Finite-size gap criteria for a qutrit chain with a matrix-product ground state

On an infinite chain with the states |0⟩, |1⟩, |2⟩, Ω has amplitudes ⋯A(s₁)A(s₂)⋯, where
A(0) = [[2,−1], [0,1]]
A(1) = [[0,2], [−1,1]]
A(2) = [[0,0], [1,0]]
In H = Σhᵢ, each h projects 2 adjacent sites on the kernel of their density matrix in Ω. Bound the bulk gap Δ.

All bounds are rounded outwards (lower ones down, upper ones up). The percentage width comes from the printed bounds, as does the factor after “at least”, which is rounded down.

The entries of A(s₁)A(s₂) give the 2-site states that occur in Ω:
(1,1): 4|00⟩ + |01⟩ − |02⟩ − 2|11⟩ + 2|12⟩
(1,2): −3|00⟩ + 3|01⟩ + 2|10⟩ + 2|11⟩
(2,1): −|01⟩ + |02⟩ − 2|10⟩ − |11⟩ + |12⟩ + 2|20⟩
(2,2): |00⟩ + |01⟩ + 2|10⟩ − |11⟩ − |20⟩ + 2|21⟩
They span 4 of 9 dimensions. Products of length 2 span all 2×2 matrices and 3 sites have exactly 4 zero-energy states. So on any longer stretch those differ only by their end indices, and Ω is the infinite chain's only one. The range of h is the orthogonal complement, spanned by these vectors:
|22⟩
|10⟩ − |11⟩ − |12⟩ + |20⟩ − |21⟩; |00⟩ − |01⟩ − |02⟩ + |10⟩ + 2|11⟩ + 2|20⟩ + |21⟩; 2|00⟩ + 2|01⟩ + 2|02⟩ − |10⟩ + |11⟩ − 3|12⟩ + |20⟩; 2|01⟩ − 2|02⟩ − 2|10⟩ − |11⟩ − 3|12⟩ + |20⟩ + |21⟩

H² is H plus anticommutators, and only those of overlapping terms can be negative. Projectors obey {h₁,h₂} ≥ −c(h₁ + h₂), where c² is the largest eigenvalue x < 1 of h₁h₂. Its distinct blocks with such an x above 0:
On the 26 states connected to |000⟩ h₁ and h₂ have ranks 14 and 14; x = 0.614
So c ≤ 0.784: H² ≥ (1 − 2c)H has coefficient −0.568 and fails.

Finite-size criteria. Let εₘ be the least nonzero level of m consecutive terms. Here ε₅ ≥ 0.0988, so for weights wⱼ the translates of (Σwⱼhⱼ)² sum to at least ε₅(Σwⱼ)²H/5, by Cauchy–Schwarz. That sum counts the products of terms n apart with weight qₙ = Σwⱼwⱼ₊ₙ. Compared with q₁H², it lacks only products of commuting terms, which are ≥ 0, and h² = h bounds its excess.
Knabe's flat weights: w = (1, 1, 1, 1, 1), q = (5, 4, 3, 2, 1), so 4H² + H ≥ (5²/5)·0.0988H, which is empty unless ε₅ > 1/5.
Gosset and Mozgunov's j(m + 1 − j): w = (5, 8, 9, 8, 5), q = (259, 224, 154, 80, 25), so 224H² + 35H ≥ (35²/5)·0.0988H, which is empty unless ε₅ > 1/7.

The transfer map E(X) = ΣA(s)XA(s)ᵀ is [[4,−2,−2,5], [0,2,−2,1], [0,−2,2,1], [2,−1,−1,2]] on X₁₁,X₁₂,X₂₁,X₂₂. From x²(x − 4)(x − 6) = 0 its top eigenvalue is λ = 6, with left eigenvector L = [[2,−1], [−1,2]] and right R = [[13,1], [1,6]]. The next in modulus is 4, so the correlation length is 2.47.

One site has density matrix [[128,11,−23], [11,62,−26], [−23,−26,26]]/216. A single mode Σₓe^(ikx)(Oₓ − ⟨O⟩)Ω is orthogonal to Ω, so Δ is at most its energy f/S, where f and S are the Fourier sums over all x of ⟨O₀†HOₓ⟩ and of the connected Cₓ = ⟨O₀†Oₓ⟩. Cₓ and S come from unrounded values:
O | ⟨O⟩ | C₀, C₁, C₂ | f | k | S | Δ ≤
|0⟩⟨0| | 16/27 | 176/729, 137/2916, 23/2916 | 0.2737 + (280/4509) cos k | 0 | 256/729 | 0.957
|0⟩⟨1| | 11/216 | 0.284, 0.0962, 0.0969 | 0.1958 + 0.006792 cos k | 0 | 1.050 | 0.193
|0⟩⟨2| | −23/216 | 0.109, 0.0465, 0.0199 | 475/6012 + (127/4008) cos k | 0 | 0.3191 | 0.347
|1⟩⟨0| | 11/216 | 0.590, 0.0962, 0.0969 | 224/501 − (319/6012) cos k | 0 | 1.356 | 0.291
|1⟩⟨1| | 31/108 | 0.205, 0.0334, 5/2916 | 0.2544 + 0.01458 cos k | 0 | 0.2748 | 0.979
|1⟩⟨2| | −13/108 | 0.106, −0.0145, 23/11664 | 0.1303 − 0.03554 cos k | 0 | 0.08085 | 1.18
|2⟩⟨0| | −23/216 | 0.581, 0.0465, 0.0199 | 0.7716 − 0.09752 cos k | 0 | 0.7913 | 0.852
|2⟩⟨1| | −13/108 | 0.273, −0.0145, 23/11664 | 557/1503 − 0.04367 cos k | 0 | 0.2475 | 1.33
|2⟩⟨2| | 13/108 | 0.106, −0.0145, 13/5832 | 0.140 − 0.0260 cos k | π | 0.139 | 1.20
Optimizing a plane wave of one tensor B that replaces the A's on 1, 2, 3, 4, 5 sites (8, 24, 72, 216, 648 parameters, 2 s) gives Δ ≤ 0.0393, 0.0386, 0.0385, 0.0385, 0.0385 at k = 0.

The lower bounds from each length follow, but no length makes a finite-size criterion positive. A semidefinite program also finds a γ for which H² − γH splits into positive m-term pieces and positive distant products, so Δ ≥ γ.
m | largest matrix | εₘ ≥ | unknowns in the program | γ | seconds
2 | 26 | 0.2161 | 11 | fails (≈ −0.18) | 0.01
3 | 80 | 0.1599 | 254 | 0.0322 | 0.1
4 | 242 | 0.1220 | 2927 | 0.0367 | 8
5 | 728 | 0.0988 | – | not run | 0.5

So 0.0367 ≤ Δ ≤ 0.0385, a width of 4.7% of the upper bound. The level ε₅ exceeds Δ by a factor of at least 2.5.

Multiplying A(1) by t and rebuilding h gives these brackets, from γ on 3 terms and B on 4 sites:
t | correlation length | Δ
1/3 | 1.31 | 0 to 0.0277
1/2 | 1.48 | 0.0287 to 0.0455
1 | 2.47 | 0.0322 to 0.0385
2 | 6.13 | 0 to 0.00643
3 | 12.0 | 0 to 0.000993